Frustrated array of π junctions on the face-centred cubic lattice: moment bootstrap

On the infinite face-centred cubic lattice, each site has a phase θ and an integer charge n = −i∂/∂θ. A site has 12 neighbours. With θ_ij = θ_i − θ_j,
H = ½ Σ n_i² + ¼ Σ_⟨ij⟩ cos θ_ij.
Bound the ground-state energy per site, e.

Bounds and proved ranges are rounded outwards (lower ends down, upper ends up). Gaps come from the rounded bounds.

A first lower bound is an uncertainty relation. Let C + iS = −¼ Σ_j exp i(θ − θ_j) around a site, so that C² + S² ≤ 9. For A = n − i(1/3)S, A†A ≥ 0 reads n² ≥ (1/3)C − (1/9)S². A site's energy is at least ½n² − ½C ≥ (1/18)C² − (1/3)C − 1/2, so e ≥ −1.

Trial states give the upper bounds −0.0748 from a mean-field product with |⟨exp iθ⟩| = 0.68; −0.0832 from a product of clusters of 4 sites.

The bootstrap works with the moments of a large periodic lattice's ground state, which stays a ground state when averaged over the space group, complex conjugation, the global phase and (θ, n) → (−θ, −n). Let 1 be a neighbour of site 0, with a prime for another such neighbour, and average over the choices. Products are Weyl-ordered. Then
e = ½⟨n²⟩ + (3/2)⟨cos(θ₀ − θ₁)⟩.
Minimizing this under constraints that the ground state obeys gives a lower bound. For any operators O, the matrix ⟨O†O′⟩ is positive (positivity), and ⟨[H, O]⟩ = 0 (stationarity). As no O can lower the energy, the matrix G(O, O′) = ½⟨O†[H, O′] + O′†[H, O]⟩ is positive too (stability). For example,
⟨[H, n₀ exp i(θ₀ − θ₁)]⟩ = 1/8 + (11/8)⟨cos(θ₁ − θ₁′)⟩ − ⟨n₀n₁ cos(θ₀ − θ₁)⟩ + ⟨n₀² cos(θ₀ − θ₁)⟩ − (1/8)⟨cos(2θ₀ − 2θ₁)⟩ − (11/8)⟨cos(2θ₀ − θ₁ − θ₁′)⟩ = 0
G(n, n) = −(3/2)⟨cos(θ₀ − θ₁)⟩
G(exp(iθ), exp(iθ)) = 1/2
G(n exp(iθ), n exp(iθ)) = 1/8 + (3/2)⟨n²⟩ − (3/2)⟨cos(θ₀ − θ₁)⟩
G(exp(iθ), n exp(iθ)) = 1/4 + ⟨n²⟩

The first rung is positivity for the operators 1, n₀, and n_j and exp ±iθ_0j for the 12 neighbours j of site 0. Later rungs add stationarity and stability, which grow with the moments in use, and these groups of operators (not counting any that the first rung has):
phases (13 operators): exp iθ within one step
doubles (24 operators): exp 2iθ_ij on bonds at site 0
kicks (74 operators): exp iθ_i times 1, n_i, n_j or exp iθ_ij on the same bonds
currents (48 operators): n_i exp ±iθ_ij there
Each dual certificate is checked in interval arithmetic. Its residual is controlled by a priori bounds from ⟨n²⟩ ≤ 3.1, which holds because e is at most the energy of n = 0.

Each row keeps the earlier constraints. Where there was a choice, the first column shows the gap that each candidate would leave, and the best was taken. Gaps to −0.0832 are relative to the best trial state's gain over the state n = 0, which is 0.0832.
gap if added | added | moments | largest matrix | e ≥ | gap | seconds (other candidates excluded)
– | first rung | 14 | 38 | −0.2836 | 241% | 0.02
phases 241%, doubles 241%, kicks 131%, currents 132%, stationarity 241%, stability 241% | kicks | 44 | 74 | −0.1922 | 131% | 0.08
phases 131%, doubles 131%, currents 131%, stationarity 130%, stability 131% | stationarity | 44 | 74 | −0.1910 | 130% | 0.09
phases 130%, doubles 130%, currents 126%, stability 126% | currents | 58 | 86 | −0.1880 | 126% | 0.2
phases 126%, doubles 124%, stability 120% | stability | 258 | 86 | −0.1831 | 120% | 1
phases 120%, doubles 118% | doubles | 354 | 110 | −0.1815 | 118% | 3
– | phases | 354 | 110 | −0.1815 | 118% | 3
The last rung has 34 stationarity equations. Its gap is 124% without stability, 124% without currents, 123% without stationarity, 120% without kicks, 120% without doubles and still 118% without phases.

Some optimal moments of the first and last rungs follow. They are uncertified, and quantities at an optimum use their unrounded values. Extremizing a moment on the last rung, with the energy held below the best trial state's, proves a range for it. A dash marks a first-rung moment that isn't in e.
moment | first rung | last rung | proved range
⟨n²⟩ | 0.16 | 0.24 | 0.06 to 0.53
⟨cos(θ₀ − θ₁)⟩ | −0.24 | −0.20 | −0.24 to −0.07
⟨n₀n₁⟩ | – | −0.02 | −0.13 to 0.21
⟨cos(2θ₀ − 2θ₁)⟩ | – | 0.07 | −0.17 to 0.21
At the last optimum, G(exp(iθ), n exp(iθ))² ≤ G(exp(iθ), exp(iθ)) G(n exp(iθ), n exp(iθ)) reads 0.492² ≤ 0.500 × 0.790. In all, −0.1815 ≤ e ≤ −0.0832. Fitted to the last rung's moments, the operator A ≈ n₀ + 0.19i Σ_j sin θ_0j − 0.0083i Σ_j sin 2θ_0j has ⟨A†A⟩ = 6.5×10⁻⁶ before rounding, against 0.24 for its first term alone, so its square is a nearly tight constraint.

With kicks, stationarity, currents, stability and doubles added, at other Josephson couplings:
factor | e ≥ | trial state's e | ⟨n²⟩
1/4 | −0.014 | −0.002 | 0.012 to 0.086
1/2 | −0.055 | −0.009 | 0.02 to 0.28
2 | −0.51 | −0.37 | 0.20 to 0.72
4 | −1.27 | −1.07 | 0.46 to 0.99